A correlation in the Ising ferromagnet in a field on the honeycomb lattice

The infinite honeycomb lattice has sites A and B in each cell (x,y). The bonds are A–B, A–B(−1,0), A–B(0,−1) and their translates, where a bare letter means cell 0. Each site has a spin + or −, and δᵢⱼ is 1 for equal spins and 0 otherwise, while uᵢ is 1 for + and 0 for −. The Boltzmann weight has a factor (3/2)^δᵢⱼ for each bond and 2^uᵢ for each site. Up to a shift of the energy's zero, that is H = −ΣJσᵢσⱼ − hΣσᵢ with βJ = 0.203 and βh = 0.347. Bound ⟨δᵢⱼ⟩ on sites B and B(0,1), averaged over the lattice's symmetries, in any periodic Gibbs state.

Bounds are rounded outwards (lower ones down, upper ones up), and the gaps between them come from the printed numbers.

Averaging over lattice symmetries keeps a state Gibbs. In a Gibbs state any finite set of free sites has Boltzmann probabilities given its boundary (the Dobrushin–Lanford–Ruelle equations), but the boundary's distribution is unknown. So any quantity's average lies between its least and greatest conditional mean, and terms that average to zero by symmetry may be added to it first. The tables give these conditional means, with one boundary state for each distinct row of means, and in each ⟨X⟩ is the wanted average.

Let site 0 = A be free, with the boundary 1 = B, 2 = B(−1,0), 3 = B(0,−1). Take X = (δ₁₂ + δ₁₃ + δ₂₃)/3, Y = u₀ and V = (u₁ + u₂ + u₃)/3. By symmetry ⟨Y⟩ = ⟨V⟩.
boundary | odds +:− | X | Y | V | X + (19/6)(Y − V)
+++ | 27:4 | 1 | 27/31 | 1 | 55/93
++− | 3:1 | 1/3 | 3/4 | 2/3 | 0.597
+−− | 4:3 | 1/3 | 4/7 | 1/3 | 1.087
−−− | 16:27 | 1 | 16/43 | 0 | 2.178
X + (19/6)(Y − V) is least at +++, so ⟨X⟩ ≥ 55/93. X is greatest at +++ and −−−, so ⟨X⟩ ≤ 1.

Let sites 0 = B(−1,0) and 1 = A be free, with the boundary 2 = A(−1,0), 3 = A(−1,1), 4 = B, 5 = B(0,−1). Take X = (δ₀₄ + δ₀₅ + δ₁₂ + δ₁₃)/4, Y = (u₀ + u₁)/2, V = (u₂ + u₃ + u₄ + u₅)/4 and W = (δ₂₃ + δ₄₅)/2. By symmetry ⟨Y⟩ = ⟨V⟩ and ⟨X⟩ = ⟨W⟩.
boundary | odds ++:+−:−+:−− | X | Y | V | W | X + (16/11)(Y − V) − (2/39)(X − W) | X + (5/8)(Y − V) + (3/14)(X − W)
++++ | 81:12:12:4 | 93/109 | 93/109 | 1 | 1 | 0.647 | 557/763
+++− | 27:9:4:3 | 105/172 | 67/86 | 3/4 | 1/2 | 0.647 | 0.652
++−− | 108:81:16:27 | 167/464 | 313/464 | 1/2 | 1 | 0.64666 | 0.332
+−+− | 12:4:4:3 | 1/2 | 16/23 | 1/2 | 0 | 0.759 | 0.729
+−−− | 48:36:16:27 | 213/508 | 74/127 | 1/4 | 1/2 | 0.907 | 0.610
−−−− | 64:48:48:81 | 129/241 | 112/241 | 0 | 1 | 1.235 | 0.726
X + (16/11)(Y − V) − (2/39)(X − W) is least at ++−−, so ⟨X⟩ ≥ 0.6466. X + (5/8)(Y − V) + (3/14)(X − W) is greatest at ++++, so ⟨X⟩ ≤ 557/763.

Let sites 0 = B(0,−1), 1 = A(1,−1) and 2 = A be free, with the boundary 3 = A(0,−1), 4 = B(1,−1), 5 = B(1,−2), 6 = B, 7 = B(−1,0). Take X = (δ₀₄ + δ₀₆)/2, Y = δ₁₂, V = u₀ and W = (u₁ + u₂ + u₃ + u₄ + u₅ + u₆ + u₇)/7. By symmetry ⟨X⟩ = ⟨Y⟩ and ⟨V⟩ = ⟨W⟩.
boundary | X | Y | V | W | X − (8/7)(X − Y) + (9/11)(V − W) | X − (11/10)(X − Y) + (7/20)(V − W)
+++++ | 0.8335 | 0.7502 | 0.8335 | 0.9574 | 0.637 | 0.699
++++− | 31/38 | 25/38 | 31/38 | 423/532 | 0.652 | 0.649
+++−+ | 1/2 | 25/38 | 31/38 | 423/532 | 0.697 | 0.681
+++−− | 1/2 | 435/823 | 651/823 | 0.6251 | 0.668 | 0.589
++−+− | 192/241 | 145/241 | 192/241 | 0.6325 | 0.708 | 0.640
++−−+ | 1/2 | 145/241 | 192/241 | 0.632 | 0.751 | 0.669
++−−− | 1/2 | 0.5233 | 144/187 | 0.4621 | 0.779 | 0.633
+−+−+ | 49/241 | 145/241 | 192/241 | 0.632 | 0.793 | 0.699
+−+−− | 43/187 | 0.523 | 144/187 | 0.462 | 0.817 | 0.660
+−−−− | 0.258927 | 0.516034 | 0.741073 | 0.291376 | 0.921 | 0.69914
−++++ | 0.690 | 145/199 | 0.690 | 0.810 | 0.636 | 0.691
−+++− | 124/187 | 475/748 | 124/187 | 483/748 | 0.645 | 0.638
−++−+ | 1/2 | 475/748 | 124/187 | 483/748 | 0.669 | 0.655
−++−− | 1/2 | 0.50939 | 217/346 | 0.47471 | 0.63547 | 0.564
−+−+− | 256/403 | 235/403 | 256/403 | 194/403 | 0.702 | 0.632
−+−−+ | 1/2 | 235/403 | 256/403 | 194/403 | 0.721 | 0.645
−+−−− | 1/2 | 55/107 | 64/107 | 0.310 | 0.752 | 0.616
−−+−+ | 147/403 | 235/403 | 256/403 | 194/403 | 0.740 | 0.659
−−+−− | 43/107 | 55/107 | 64/107 | 0.310 | 0.766 | 0.626
−−−−− | 0.440 | 0.520 | 0.560 | 0.138 | 0.877 | 0.676
X − (8/7)(X − Y) + (9/11)(V − W) is least at −++−−, so ⟨X⟩ ≥ 0.6354. X − (11/10)(X − Y) + (7/20)(V − W) is greatest at +−−−−, so ⟨X⟩ ≤ 0.6992.

Using every such identity gives a linear program for the boundary states' probabilities. Each row below adds one set of free sites, which replaces any that it contains. Gaps are relative to |⟨δᵢⱼ⟩ − 1/2|, the distance from random states, which is 0.170 at the last row's midpoint.
region added | unknowns | ⟨δᵢⱼ⟩ ≥ | ⟨δᵢⱼ⟩ ≤ | gap | time
each single site | 4 | 0.594 | 1.000 | 239% | 0.01 s
B(−1,0), A | 7 | 0.647 | 0.730 | 49% | <0.01 s
B(0,−1), A(1,−1), A | 20 | 0.664 | 0.686 | 13% | 0.02 s
A, B, A(1,0), A(0,1) | 16 | 0.665 | 0.686 | 12% | 0.02 s
B(0,−1), A(1,−1), A, B, A(1,0) | 56 | 0.667 | 0.679 | 7.1% | 0.08 s
B(0,−1), A(1,−1), B(1,−1), A, B, A(1,0) | 29 | 0.667 | 0.679 | 7.1% | 0.04 s
B(0,−1), A(1,−1), B(1,−1), A, B, A(1,0), A(0,1) | 72 | 0.6695 | 0.6711 | 0.94% | 0.2 s
B(1,−2), B(0,−1), A(1,−1), B(1,−1), A, B, A(1,0), A(0,1) | 76 | 0.6696 | 0.6709 | 0.76% | 0.3 s
B(0,−1), A(1,−1), B(1,−1), A, B, A(1,0), B(1,0), A(0,1), A(1,1) | 332 | 0.66985 | 0.67014 | 0.17% | 16 s
B(0,−1), A(1,−1), B(1,−1), A, B, A(1,0), B(1,0), A(0,1), B(0,1), A(1,1) | 152 | 0.66985 | 0.67014 | 0.17% | 5 s

In row 7, the range is [0.5586, 0.7051] from one region and its own symmetries alone, [0.6684, 0.6722] with identities between single sites and [0.6694, 0.6711] with those between pairs. With the weight (3/2)^(δᵢⱼ) changed to w^(δᵢⱼ), row 7 gives [0.5808, 0.5810] at w = 8/7, [0.6043, 0.6048] at w = 5/4, [0.8038, 0.8051] at w = 2 and [0.9396, 0.9400] at w = 3.